Two bosons and an impurity in a one-dimensional trap

Two identical bosons A of mass 1 and an atom B of mass 3 move on a continuous line, each in a harmonic trap with ħ = ω = 1. Pairs repel by gδ(x − x′), with g(AA) = 0.5 and g(AB) = 10. E is the third level of odd parity of the internal motion, without the centre of mass's ½.

Bounds are rounded outwards (lower ones down, upper ones up). Gaps come from the printed numbers.

In mass-scaled coordinates this is a plane oscillator, where a pair of reduced mass μ makes a δ line of strength γ = g√μ: 0.5√(1/2) = 0.35355 for AA and 10√(3/4) = 8.6603 for AB. Each ordering fills a wedge of angle φ, with cos²φ = (1/2) × (3/4)/1² = 3/8 (52.24°) for AAB and cos²φ = (3/4) × (3/4)/3² = 1/16 (75.52°) for ABA. Free levels are 2, 4, 4, 6, 6, 6, 8, 8, …, and hard cores on all three pairs give 3 + 180°/52.24° in AAB, so 4 ≤ E ≤ 6.446.

In the free states with (3, 0) and (1, 2) quanta along and across AA, √π V = 0.35355 × [[1, 0], [0, 1/2]] + 2 × 8.6603 × [[0.2725, −0.0254], [−0.0254, 0.5830]] ≈ [[5.073, −0.440], [−0.440, 10.275]], with eigenvalues 5.036 and 10.312, so first order estimates 4 + 10.312/√π = 9.818, beyond even the hard-core value.

Weinstein weakens each line by letting it act on only n Hermite modes. With G their free resolvent, each negative eigenvalue of 1/γ + G(ε) is a level lifted above ε. Take ε = 4.94 and the mode x exp(−x²/2), which leaves 3.44 for the motion across. On one line G = Γ(−1.47)/2Γ(−0.97) = −0.03586. Between lines whose directions differ by θ, √π G = Σⱼ C(2j, j) 4⁻ʲ cos²ʲ⁻¹θ (cos²θ − 2j sin²θ)/(2j + 2 − ε):
AA and AB, θ = 52.24°: √(3/8) × [−1/2.94 + (7/16)/0.94 − (153/512)/1.06 − (1215/8192)/3.06 − 0.0667/5.06 + …], so the whole series gives G = −0.07750
AB and the other AB, θ = 180° − 75.52°: −√(1/16) × [−1/2.94 + (29/32)/0.94 − (177/2048)/1.06 − 0.00679/3.06 − 0.000497/5.06 + …], so G = −0.07618.
On AA and the normalized sum of the AB modes (whose coupling to AA gains √2), 1/γ + G = [[2.82843 − 0.03586, −0.10960], [−0.10960, 0.11547 − 0.03586 − 0.07618]], with eigenvalues −0.00087 and 2.80. Of three free levels under 4.94, two can stay, so E ≥ 4.94. At 4.99, [[2.823, −0.126], [−0.126, 0.040]] lifts zero of three, too few.

Rayleigh–Ritz with polynomials in each wedge's polar coordinates gives upper bounds. Gaps are relative to the shift from 4, about 1.53.
n | trial functions | lower | upper | gap | time
1 | hard cores | 4.94 | 6.45 | 99% | 70 ms
2 | 12 | 5.50 | 6.31 | 53% | 80 ms
4 | 40 | 5.53044 | 5.53132 | 0.058% | 90 ms
8 | 84 | 5.5305103 | 5.5305115 | 7.8×10⁻⁵% | 0.13 s
16 | 180 | 5.53051124 | 5.53051128 | 2.6×10⁻⁶% | 0.24 s
So 5.53051124 ≤ E ≤ 5.53051128. Eight modes give 5.516 without AA (whose trial ⟨V⟩ is 0.011) and 4.174 without AB (whose trial ⟨V⟩ is 0.246).

The same methods enclose the other low levels of this symmetry.
level | free | bounds (lower at n = 8) | all cores hard
lowest | 2 | [2.868372, 2.868429] | 1 + 180°/52.24° ≈ 4.446 in AAB
second | 4 | [4.82123, 4.82143] | 1 + 360°/75.52° ≈ 5.767 in ABA
fourth | 6 | [6.223762, 6.223764] | 3 + 360°/75.52° ≈ 7.767 in ABA
fifth | 6 | [6.78599, 6.78644] | 1 + 360°/52.24° ≈ 7.891 in AAB
sixth | 6 | [7.498621, 7.498630] | 5 + 180°/52.24° ≈ 8.446 in AAB

Scaling all couplings:
g(AA), g(AB) | lower at n = 16 | upper
0.05, 1 | 4.4832240 | 4.4832241
0.25, 5 | 5.2846945 | 5.2846946
1, 20 | 5.6562002 | 5.6562004
5, 100 | 5.812624 | 5.812674